Nine spin-polarized electrons on Haldane's sphere at 2l = 15 with V₁ and V₃ repulsion

N = 9 spin-polarized electrons share the 16 orbitals of one Landau level on a sphere, a finite shell with l = 15/2. That is one flux quantum below the value 2l = (5/3) N + 1 of Jain's ν = 3/5 state. With n_m the number of pairs of angular momentum 2l − m (m odd), and Haldane's pseudopotentials V_m as coefficients,
H = n₁ + 0.75 n₃.
Bound the ground-state energy E.

Bounds are rounded outwards (lower ones down, upper ones up), and the certificate's constant down. Gaps come from the printed numbers.

The 8 numbers n_m ≥ 0 sum to 36. Spread evenly over the pair states they give 14.325, the mean energy of all 11,440 states. The occupations 1100000111111100 of the L_z orbitals give E ≤ 12.201. An unrestricted determinant (60 ms) gives E ≤ 12.141. The best vector in 468 occupation states (30 ms) gives E ≤ 11.430. Gaps to the best upper bound are given as shares of the 2.895 gained below that mean.

Minimizing ⟨H⟩ over mean n_m, under conditions that every state obeys, bounds E from below. The rank-k density multipole has the square G_k = 9 + 2 Σ R_k(m) n_m ≥ 0, where the 6j symbol in R_k(m) = 16(−1)^m{15/2 15/2 15−m; 15/2 15/2 k} makes it a polynomial in x = (15 − m)(16 − m)/127.5 − 1: R₁ = x, R₂ = (255 x² + 2 x − 85)/168. The seven holes form h_m = n_m − (1/8) w_m ≥ 0 pairs in a channel of w_m states, so n₁ ≥ 29/8, n₃ ≥ 25/8, n₅ ≥ 21/8 and so on.
With G₁ alone, the minimum 0.562 has n₁ = 9/16 and n₅ ≈ 35.44, where R₁ ≈ 0.647, −0.137 and G₁ = 0. Dually, with rounded multipliers, every V_m ≥ 0.1750 + 1.2750 R₁, and Σ R_k n_m ≥ −4.5, so E ≥ 36·0.1750 − 4.5·1.2750 ≥ 0.562.
With G₁ and G₂ alone, the minimum 6.885 has n₁ = 6.885, n₅ ≈ 23.37 and n₁₅ ≈ 5.75, where R₂ ≈ 0.137, −0.479, 1.000 and G₁ = G₂ = 0. Dually, again with rounded multipliers, every V_m ≥ 0.3642 + 0.8743 R₁ + 0.5100 R₂, so E ≥ 36·0.3642 − 4.5·1.3843 ≥ 6.881.
With G₁, …, G₅ alone, the minimum 7.653 has n₁ ≈ 7.47, n₃ ≈ 0.244, n₅ ≈ 20.49 and n₁₁ ≈ 7.80, where R₅ ≈ −0.443, 0.375, −0.195, 0.348 and G₁ = G₂ = G₅ = 0.
With G₁, …, G₆ alone, the minimum 8.960 has n₁ ≈ 8.60, n₃ ≈ 0.478, n₅ ≈ 12.86, n₇ ≈ 4.38, n₉ ≈ 9.63 and n₁₅ ≈ 0.0412, where R₆ ≈ −0.309, 0.130, −0.288, 0.317, 0.038, 1.000 and G₁ = G₂ = G₄ = G₅ = G₆ = 0.
Each row gives the bound, and the multipole that its minimum violates most, both from unrounded n_m.
conditions | E ≥ | gap | worst multipole | time
G_k, k ≤ 1 | 0.562 | 375% | G₂ = −25 | <1 ms
G_k, k ≤ 2 | 6.885 | 157% | G₅ = −18 | <1 ms
G_k, k ≤ 3 | 6.885 | 157% | G₅ = −18 | <1 ms
G_k, k ≤ 4 | 6.885 | 157% | G₅ = −18 | <1 ms
G_k, k ≤ 5 | 7.653 | 130% | G₆ = −14 | <1 ms
G_k, k ≤ 6 | 8.960 | 85% | G₁₀ = −2.6 | <1 ms
G_k, k ≤ 8 | 8.960 | 85% | G₁₀ = −2.6 | 1 ms
G_k, k ≤ 10 | 9.160 | 78% | G₁₃ = −0.16 | 1 ms
G_k, k ≤ 12 | 9.160 | 78% | G₁₃ = −0.16 | 1 ms
G_k, k ≤ 15 | 9.177 | 78% | all ≥ 0 | 2 ms
all G_k, holes | 9.484 | 67% | all ≥ 0 | 2 ms

A rounded certificate for the full linear program subtracts
0.4293 G₁ + 0.2265 G₂ + 0.0628 G₅ + 0.0349 G₆ + 0.0631 G₁₀ + 0.0627 G₁₁ + 0.2622 h₃
from H, leaving the constant −7.09433 and pair energies ≥ 0.46044. So E ≥ 36·0.46044 − 7.09433 ≥ 9.481. The best trial state's excess of 1.949 over that sits, by unrounded values, in G₂ (31%), h₃ (29%), G₅ (12%), G₁₁ (11%), G₁₀ (10%) and G₆ (6%), with the other 1% in smaller terms. The unrounded certificate, which isn't printed, proves the stronger 9.484.

For cubic O, O†O + OO† has no three-body part, so it constrains the n_m too. Its positivity for O = a†a†a† (T1: 18 blocks up to 3×3, 20 ms) gives 10.214 (gap 42%). Adding O = a†a†a (T2: 22 blocks up to 8×8, 70 ms) gives 10.747 (gap 24%). In all, 10.747 ≤ E ≤ 11.430, with the lower bound from the run with T2, whose own certificate isn't printed.

The mean n_m at each optimum, and the structure factor from all the unrounded n_m (uncertified):
m | x | spread evenly | linear program | + T1, T2 | best trial
1 | 0.65 | 8.70 | 7.14 | 7.30 | 7.46
3 | 0.22 | 7.50 | 3.13 | 4.59 | 5.29
5 | −0.14 | 6.30 | 13.83 | 10.03 | 8.70
7 | −0.44 | 5.10 | 3.59 | 5.59 | 5.46
9 | −0.67 | 3.90 | 4.90 | 4.92 | 5.24
11 | −0.84 | 2.70 | 1.93 | 2.42 | 2.56
13 | −0.95 | 1.50 | 0.81 | 0.91 | 1.05
15 | −1.00 | 0.30 | 0.67 | 0.23 | 0.24
G_k/9 for k = 1, …, 12, linear program: 0, 0, 1.18, 1.01, 0, 0, 0.78, 1.69, 0.55, 0, 0, 0.49.
+ T1, T2: 0.00, 0.15, 1.16, 0.59, 0.28, 0.27, 0.72, 1.04, 0.61, 0.29, 0.27, 0.37.
Best trial: 0.01, 0.30, 1.02, 0.49, 0.41, 0.35, 0.62, 0.91, 0.58, 0.33, 0.38, 0.42.

With the same H and other fluxes:
2l | E ≥ | E ≤
13 | 13.411 | 13.862
14 | 11.953 | 12.573
15 | 10.747 | 11.430
16 | 9.687 | 10.381
The cusp E(14) + E(16) − 2E(15) lies between −1.220 and 1.460, which leaves its sign open.